BC₃²²⁺ as an irregular planar cluster: a two-sided bound from Temple's inequality, with the next level bounded by Sturmians

An electron moves around these fixed nuclei, with positions (x, y, z) in bohr:
  1: charge 5 at (−0.03, 0.08, 0)
  2: charge 6 at (−0.17, 0.01, 0)
  3: charge 6 at (0.02, −0.08, 0)
  4: charge 6 at (0.17, 0.03, 0)
E is the ground-state energy. In atomic units, without the constant repulsion between the nuclei, H = −∇²/2 + V, where V is the sum over the nuclei of −(charge)/(distance from the nucleus). Write Δ for ∇².
A variational calculation with many Gaussians gives E ≈ −109.36 (computed). It guides the search, but the proof does not rely on it. The task is to bound E from both sides, without a basis set. Proved bounds are rounded outwards at each step, and the window comes from the printed bounds.

Let E₁ be the next level among states that are even in z, as the lowest one is. On these states (H − E)(H − E₁) ≥ 0, as no level lies between. For a trial state with mean ⟨H⟩ < E₁ and variance σ² = ⟨H²⟩ − ⟨H⟩², that gives
  ⟨H⟩ − σ²/(E₁ − ⟨H⟩) ≤ E ≤ ⟨H⟩ (Temple's inequality).
E₁ may be replaced by a proved lower bound that is still above ⟨H⟩, but not by a variational estimate, which is too high. So first bound E₁ from below.

Let T = (k² − ∇²)/2. By the Birman–Schwinger principle, H has as many levels below −k²/2 as −kT⁻¹V has eigenvalues above k. For one nucleus of charge Z, that operator's eigenvalues are Z/n, and its eigenfunctions are the Sturmians of shell n, which are hydrogen-like orbitals that all have the exponent k. Keep the shells n ≤ N on each nucleus, and raise its other eigenvalues to Z/(N + 1). In the inner product ⟨f|T|g⟩, that gives
  −kT⁻¹V ≤ C + F,
where the number C is the sum of Z/(N + 1) over the nuclei, and F is the sum of Z(1/n − 1/(N + 1)) times the projection on each shell that is kept. F has finite rank, so its eigenvalues are those of a small matrix of the Sturmians' overlaps. These are polynomials times exponentials, such as (1 + kR) exp(−kR) for two 1s Sturmians a distance R apart. If C plus F's second largest eigenvalue on these states is at most k, then E₁ ≥ −k²/2. Here are the smallest such k, rounded up, as shells are added:
  N | size of the matrix | C | k | F's two largest eigenvalues | −k²/2, rounded down
  1 | 4 | 11.500 | 14.5 | 4.779, 2.945 | −105.13
  2 | 16 | 7.667 | 12.5 | 8.355, 4.732 | −78.13
  3 | 40 | 5.750 | 12 | 10.394, 6.223 | −72.00
At k = 12, the condition was verified in interval arithmetic, which proves E₁ ≥ −72.

Terms that are alike share a coefficient, and are written as sums:
  Σ is over all the nuclei
  Σ_A is over nucleus 1
  Σ_B is over nucleus 2
  Σ_C is over nucleus 3
  Σ_K is over the pair (1, 2), 0.16 apart
  Σ_L is over the pair (1, 3), 0.17 apart
  Σ_M is over the pair (1, 4), 0.21 apart
  Σ_N is over the pair (2, 3), 0.21 apart
  Σ_O is over the pair (3, 4), 0.19 apart
  Σ_T is over the triple (1, 2, 3)
  Σ_U is over the triple (1, 3, 4)
Inside a sum, a, b and d are the electron's distances from the first, second and third nucleus. So |∇a| = 1 and Δa = 2/a, and c = ∇a·∇b is the cosine of the angle between the directions to the two nuclei. Also r² = x² + y² + z².

Now take ψ = P, with P a combination of Slater-like functions, so that Hψ = VP − ΔP/2. The variance is the mean square of Hψ/ψ − ⟨H⟩, the deviation of the local energy. The tables of regions show where that is large, but do not steer the search. Each round scans a fixed list of functions, with exponents and constants sized from the variational calculation, skipping any that are nearly combinations of those in use. Of the candidates that do not raise ⟨H⟩ too far, it keeps the one that gives the least σ². The others shown are sampled afterwards, favouring a low σ² or ⟨H⟩ but leaving out near-ties with the one kept. These rounds are only computed, and the last state is then treated rigorously.

Using the computed E, draw an exponent at random near 0.9√(−2E), and round it. Start with equal orbitals on all the nuclei, P = Σ(exp(−13a)).
Then ⟨H⟩ ≈ −105 and σ² ≈ 2500. Temple's correction is about 2500/33 ≈ 76.

Round 1. The variance comes from these regions:
  region | probability | share of σ² | mean deviation there
  within 0.05 of nucleus 1 | 3% | 22% | 70
  within 0.05 of nucleus 2 | 3% | 21% | 90
  within 0.05 of nucleus 3 | 3% | 16% | 60
  within 0.05 of nucleus 4 | 3% | 25% | 100
  in between | 87% | 16% | −11
  over 0.3 from every nucleus | 1% | under 0.5% | 0.4
Some of the candidates have these Laplacians:
  f = Σ_N((a − b) exp(−13a)), Δf = Σ_N((2/a − 2/b − 52 + 26b/a + 169a − 169b + 26c) exp(−13a)).
  f = Σ_L(exp(−6.5a − 13b)), Δf = Σ_L((−13/a − 26/b + 211.25 + 169c) exp(−6.5a − 13b)).
  f = Σ_K((b² − a²) exp(−40b)), Δf = Σ_K((80a²/b − 240b − 1600a² + 160ac + 1600b²) exp(−40b)).
  f = Σ_K(ab exp(−6.5a − 6.5b)), Δf = Σ_K((2a/b + 2b/a − 13a(2 + c) − 13b(2 + c) + 2c + 84.5ab(1 + c)) exp(−6.5a − 6.5b)).
  f = exp(−13√(0.02 + r²)), Δf = (169r²/(0.02 + r²) + 13r²/((0.02 + r²)√(0.02 + r²)) − 39/√(0.02 + r²)) exp(−13√(0.02 + r²)).
  f = Σ_N((a + b) exp(−6.5a − 6.5b)), Δf = Σ_N((2/a − 13(a + b)/a + 2/b − 13(a + b)/b − 26(1 + c) + 84.5(1 + c)(a + b)) exp(−6.5a − 6.5b)).
With the coefficients that minimize σ² for each of the 90 candidates, the results include:
  function | its coefficient | ⟨H⟩ | σ²
  Σ_N((a − b) exp(−13a)) | 2.2 | −106.52 | 2000
  Σ_L(exp(−6.5a − 13b)) | 0.50 | −105.85 | 2480
  Σ_K((b² − a²) exp(−40b)) | 9.0 | −105.79 | 2080
  Σ_K(ab exp(−6.5a − 6.5b)) | 85 | −101.56 | 768
  exp(−13√(0.02 + r²)) | 9.4 | −109.11 | 102
  Σ_N((a + b) exp(−6.5a − 6.5b)) | 20 | −104.51 | 416
Keep exp(−13√(0.02 + r²)). Rounded, P = Σ(exp(−13a)) + 9 exp(−13√(0.02 + r²)).
Then ⟨H⟩ ≈ −109.1 and σ² ≈ 100. Temple's correction is about 100/37 ≈ 2.7.

Round 2. The variance comes from these regions:
  region | probability | share of σ² | mean deviation there
  within 0.05 of nucleus 1 | 3% | 3% | −1
  within 0.05 of nucleus 2 | 2% | 17% | 5
  within 0.05 of nucleus 3 | 3% | 13% | −17
  within 0.05 of nucleus 4 | 1% | 22% | 13
  in between | 90% | 44% | within ±0.5
  over 0.3 from every nucleus | 1% | 1% | 8
Some of the candidates have these Laplacians:
  f = z² exp(−13√(0.02 + r²))/(0.02 + r²), Δf = (2/(0.02 + r²) − 91z²/((0.02 + r²)√(0.02 + r²)) − 14z²/(0.02 + r²)² + 169r²z²/(0.02 + r²)² + 65r²z²/((0.02 + r²)²√(0.02 + r²)) + 8r²z²/(0.02 + r²)³) exp(−13√(0.02 + r²)).
  f = Σ_K(a² exp(−13b)), Δf = Σ_K((6 − 26a²/b + 169a² − 52ac) exp(−13b)).
  f = Σ_O(exp(−10.4a − 2.6b)), Δf = Σ_O((−20.8/a − 5.2/b + 6.76(17 + 8c)) exp(−10.4a − 2.6b)).
  f = Σ_M(b exp(−13a)), Δf = Σ_M((2/b − 26b/a + 169b − 26c) exp(−13a)).
  f = x² exp(−13√(0.02 + r²))/(0.02 + r²), Δf = (2/(0.02 + r²) − 91x²/((0.02 + r²)√(0.02 + r²)) − 14x²/(0.02 + r²)² + 169r²x²/(0.02 + r²)² + 65r²x²/((0.02 + r²)²√(0.02 + r²)) + 8r²x²/(0.02 + r²)³) exp(−13√(0.02 + r²)).
With the coefficients that minimize σ² for each of the 89 candidates, the results include:
  function | its coefficient | ⟨H⟩ | σ²
  z² exp(−13√(0.02 + r²))/(0.02 + r²) | −2.1 | −109.18 | 89.6
  Σ_K(a² exp(−13b)) | −5.9 | −109.08 | 89.8
  Σ_O(exp(−10.4a − 2.6b)) | 0.83 | −109.04 | 73.3
  Σ_M(b exp(−13a)) | no gain (meaning under about 1%)
  x² exp(−13√(0.02 + r²))/(0.02 + r²) | 4.0 | −109.12 | 64.0
Keep x² exp(−13√(0.02 + r²))/(0.02 + r²). Rounded, P = Σ(exp(−13a)) + 9 exp(−13√(0.02 + r²)) + 4x² exp(−13√(0.02 + r²))/(0.02 + r²).
Then ⟨H⟩ ≈ −109.1 and σ² ≈ 64. Temple's correction is about 64/37 ≈ 1.7.

Round 3. The variance comes from these regions:
  region | probability | share of σ² | mean deviation there
  within 0.05 of nucleus 1 | 3% | 5% | −7
  within 0.05 of nucleus 2 | 2% | 13% | 2
  within 0.05 of nucleus 3 | 3% | 33% | −24
  within 0.05 of nucleus 4 | 1% | 18% | 10
  in between | 90% | 30% | 0.7
  over 0.3 from every nucleus | 1% | 1% | 7
Some of the candidates have these Laplacians:
  f = Σ_A(a² exp(−13a)), Δf = Σ_A((6 − 78a + 169a²) exp(−13a)).
  f = Σ_N(exp(−6.5a − 13b)), Δf = Σ_N((−13/a − 26/b + 211.25 + 169c) exp(−6.5a − 13b)).
  f = Σ_L(b exp(−13a)), Δf = Σ_L((2/b − 26b/a + 169b − 26c) exp(−13a)).
With the coefficients that minimize σ² for each of the 88 candidates, the results include:
  function | its coefficient | ⟨H⟩ | σ²
  Σ_A(a² exp(−13a)) | −8.3 | −109.18 | 61.2
  Σ_N(exp(−6.5a − 13b)) | 1.3 | −109.20 | 40.4
  Σ_L(b exp(−13a)) | no gain
  Σ_L(exp(−6.5a − 13b)) | 1.1 | −109.21 | 36.1
Keep Σ_L(exp(−6.5a − 13b)). Rounded, P = Σ(exp(−13a)) + 10 exp(−13√(0.02 + r²)) + 5x² exp(−13√(0.02 + r²))/(0.02 + r²) + Σ_L(exp(−6.5a − 13b)).
Then ⟨H⟩ ≈ −109.21 and σ² ≈ 37. Temple's correction is about 37/37 ≈ 1.0.

Round 4. The variance comes from these regions:
  region | probability | share of σ² | mean deviation there
  within 0.05 of nucleus 1 | 3% | 9% | −10
  within 0.05 of nucleus 2 | 2% | 12% | −6
  within 0.05 of nucleus 3 | 3% | 8% | −9
  within 0.05 of nucleus 4 | 1% | 13% | 1
  in between | 90% | 56% | 0.6
  over 0.3 from every nucleus | 1% | 2% | 7
Some of the candidates have these Laplacians:
  f = Σ_O(exp(−20a − 20b)), Δf = Σ_O((−40/a − 40/b + 800 + 800c) exp(−20a − 20b)).
  f = y exp(−13√(0.05 + r²))/(0.05 + r²), Δf = (−65y/((0.05 + r²)√(0.05 + r²)) − 10y/(0.05 + r²)² + 169r²y/(0.05 + r²)² + 65r²y/((0.05 + r²)²√(0.05 + r²)) + 8r²y/(0.05 + r²)³) exp(−13√(0.05 + r²)).
  f = Σ_K((a² − b²) exp(−40a)), Δf = Σ_K((−240a + 80b²/a + 1600a² − 1600b² + 160bc) exp(−40a)).
  f = Σ_L(exp(−13a)/(0.5 + b)), Δf = Σ_L((−26/(a(0.5 + b)) + 169/(0.5 + b) − 2/(b(0.5 + b)²) + 26c/(0.5 + b)² + 2/(0.5 + b)³) exp(−13a)).
  f = Σ_K(exp(−10a − 10b)), Δf = Σ_K((−20/a − 20/b + 200 + 200c) exp(−10a − 10b)).
  f = Σ_K(exp(−6.5a − 6.5b)), Δf = Σ_K((−13/a − 13/b + 84.5(1 + c)) exp(−6.5a − 6.5b)).
  f = Σ_O((b² − a²) exp(−40b)), Δf = Σ_O((80a²/b − 240b − 1600a² + 160ac + 1600b²) exp(−40b)).
With the coefficients that minimize σ² for each of the 87 candidates, the results include:
  function | its coefficient | ⟨H⟩ | σ²
  Σ_O(exp(−20a − 20b)) | no gain
  y exp(−13√(0.05 + r²))/(0.05 + r²) | 0.35 | −109.21 | 35.6
  Σ_K((a² − b²) exp(−40a)) | no gain
  Σ_L(exp(−13a)/(0.5 + b)) | 0.061 | −109.23 | 34.7
  Σ_K(exp(−10a − 10b)) | 0.72 | −109.26 | 30.7
  Σ_K(exp(−6.5a − 6.5b)) | 0.93 | −109.24 | 28.0
  Σ_O((b² − a²) exp(−40b)) | 1.9 | −109.22 | 31.4
Keep Σ_K(exp(−6.5a − 6.5b)). Rounded, P = Σ(exp(−13a)) + 10 exp(−13√(0.02 + r²)) + 5x² exp(−13√(0.02 + r²))/(0.02 + r²) + 1.5 Σ_L(exp(−6.5a − 13b)) + 0.9 Σ_K(exp(−6.5a − 6.5b)).
Then ⟨H⟩ ≈ −109.25 and σ² ≈ 28. Temple's correction is about 28/37 ≈ 0.76.

Round 5. The variance comes from these regions:
  region | probability | share of σ² | mean deviation there
  within 0.05 of nucleus 1 | 3% | 6% | −3
  within 0.05 of nucleus 2 | 2% | 10% | within ±0.5
  within 0.05 of nucleus 3 | 3% | 9% | −6
  within 0.05 of nucleus 4 | 1% | 13% | −4
  in between | 90% | 60% | 0.3
  over 0.3 from every nucleus | 1% | 2% | 7
Some of the candidates have these Laplacians:
  f = Σ_O(exp(−13a)/(0.1 + b)), Δf = Σ_O((−26/(a(0.1 + b)) + 169/(0.1 + b) − 2/(b(0.1 + b)²) + 26c/(0.1 + b)² + 2/(0.1 + b)³) exp(−13a)).
  f = Σ_O(exp(−2.6a − 10.4b)), Δf = Σ_O((−5.2/a − 20.8/b + 6.76(17 + 8c)) exp(−2.6a − 10.4b)).
  f = Σ_A(exp(−40a)), Δf = Σ_A((1600 − 80/a) exp(−40a)).
With the coefficients that minimize σ² for each of the 86 candidates, the results include:
  function | its coefficient | ⟨H⟩ | σ²
  Σ_O(exp(−10.4a − 2.6b)) | 0.82 | −109.26 | 22.0
  Σ_O(exp(−13a)/(0.1 + b)) | 0.12 | −109.26 | 23.5
  Σ_O(exp(−2.6a − 10.4b)) | no gain
  Σ_K(a² exp(−13b)) | −3.7 | −109.28 | 25.1
  Σ_A(exp(−40a)) | −0.027 | −109.24 | 27.4
Keep Σ_O(exp(−10.4a − 2.6b)). Rounded, P = Σ(exp(−13a)) + 10 exp(−13√(0.02 + r²)) + 4x² exp(−13√(0.02 + r²))/(0.02 + r²) + 0.7 Σ_L(exp(−6.5a − 13b)) + 1.3 Σ_K(exp(−6.5a − 6.5b)) + 0.8 Σ_O(exp(−10.4a − 2.6b)).
Then ⟨H⟩ ≈ −109.26 and σ² ≈ 22. Temple's correction is about 22/37 ≈ 0.59.

Round 6. The variance comes from these regions:
  region | probability | share of σ² | mean deviation there
  within 0.05 of nucleus 1 | 3% | 9% | −5
  within 0.05 of nucleus 2 | 2% | 12% | 1
  within 0.05 of nucleus 3 | 3% | 9% | −4
  within 0.05 of nucleus 4 | 1% | 14% | −7
  in between | 90% | 53% | 0.3
  over 0.3 from every nucleus | 1% | 3% | 7
Some of the candidates have these Laplacians:
  f = Σ_M(exp(−6.5a − 6.5b)/(a + b)), Δf = Σ_M((−13/(a(a + b)) − 13/(b(a + b)) + 84.5(1 + c)/(a + b) − 2/(a(a + b)²) − 2/(b(a + b)²) + 26(1 + c)/(a + b)² + 4(1 + c)/(a + b)³) exp(−6.5a − 6.5b)).
  f = Σ_B(a³ exp(−13a)), Δf = Σ_B((12a − 104a² + 169a³) exp(−13a)).
  f = Σ_C(exp(−13a)/(0.1 + a)), Δf = Σ_C((−26/(a(0.1 + a)) + 169/(0.1 + a) − 2/(a(0.1 + a)²) + 26/(0.1 + a)² + 2/(0.1 + a)³) exp(−13a)).
With the coefficients that minimize σ² for each of the 85 candidates, the results include:
  function | its coefficient | ⟨H⟩ | σ²
  Σ_K(a² exp(−13b)) | −3.8 | −109.30 | 19.5
  Σ_M(exp(−6.5a − 6.5b)/(a + b)) | 0.14 | −109.29 | 17.1
  Σ_U(abd exp(−4.4a − 4.4b − 4.4d)) | −39 | −109.30 | 19.6
  Σ_B(a³ exp(−13a)) | −20 | −109.29 | 20.9
  Σ_C(exp(−13a)/(0.1 + a)) | −0.011 | −109.26 | 21.4
Keep Σ_M(exp(−6.5a − 6.5b)/(a + b)). Rounded, P = Σ(exp(−13a)) + 11 exp(−13√(0.02 + r²)) + 4x² exp(−13√(0.02 + r²))/(0.02 + r²) + 0.6 Σ_L(exp(−6.5a − 13b)) + 2 Σ_K(exp(−6.5a − 6.5b)) + 1.4 Σ_O(exp(−10.4a − 2.6b)) + 0.14 Σ_M(exp(−6.5a − 6.5b)/(a + b)).
Then ⟨H⟩ ≈ −109.29 and σ² ≈ 17. Temple's correction is about 17/37 ≈ 0.46.

Round 7. The variance comes from these regions:
  region | probability | share of σ² | mean deviation there
  within 0.05 of nucleus 1 | 3% | 8% | −1
  within 0.05 of nucleus 2 | 2% | 7% | −1
  within 0.05 of nucleus 3 | 3% | 13% | −4
  within 0.05 of nucleus 4 | 1% | 11% | −6
  in between | 90% | 58% | 0.2
  over 0.3 from every nucleus | 1% | 3% | 7
Some of the candidates have these Laplacians:
  f = Σ_M((a − b)² exp(−6.5a − 6.5b)), Δf = Σ_M((4(a − b)/a − 13(a − b)²/a − 4(a − b)/b − 13(a − b)²/b + 4(1 − c) + 84.5(1 + c)(a − b)²) exp(−6.5a − 6.5b)).
  f = Σ_C(exp(−20a)), Δf = Σ_C((400 − 40/a) exp(−20a)).
With the coefficients that minimize σ² for each of the 84 candidates, the results include:
  function | its coefficient | ⟨H⟩ | σ²
  Σ_T(abd exp(−4.4a − 4.4b − 4.4d)) | −32 | −109.32 | 15.7
  Σ_M((a − b)² exp(−6.5a − 6.5b)) | no gain
  Σ_O((b² − a²) exp(−40b)) | 1.3 | −109.30 | 15.9
  Σ_U(abd exp(−4.4a − 4.4b − 4.4d)) | −35 | −109.32 | 15.5
  Σ_N(exp(−6.5a − 13b)) | 1.4 | −109.30 | 14.2
  Σ_C(exp(−20a)) | no gain
Keep Σ_N(exp(−6.5a − 13b)). Rounded, P = Σ(exp(−13a)) + 12 exp(−13√(0.02 + r²)) + 4x² exp(−13√(0.02 + r²))/(0.02 + r²) − 0.2 Σ_L(exp(−6.5a − 13b)) + 2 Σ_K(exp(−6.5a − 6.5b)) + 1.5 Σ_O(exp(−10.4a − 2.6b)) + 0.2 Σ_M(exp(−6.5a − 6.5b)/(a + b)) + 1.4 Σ_N(exp(−6.5a − 13b)).
Then ⟨H⟩ ≈ −109.31 and σ² ≈ 15. Temple's correction is about 15/37 ≈ 0.41.
One more round still finds a gain, but only seven rounds were planned, so stop here.

For the last state kept, integration with interval arithmetic on boxes, with separate bounds at the nuclei and far away, gives −109.335 ≤ ⟨H⟩ ≤ −109.279 and σ² ≤ 14.8. Temple's correction is at most 14.8/37.2 ≤ 0.398, which proves −109.733 ≤ E ≤ −109.279, a window of 0.45.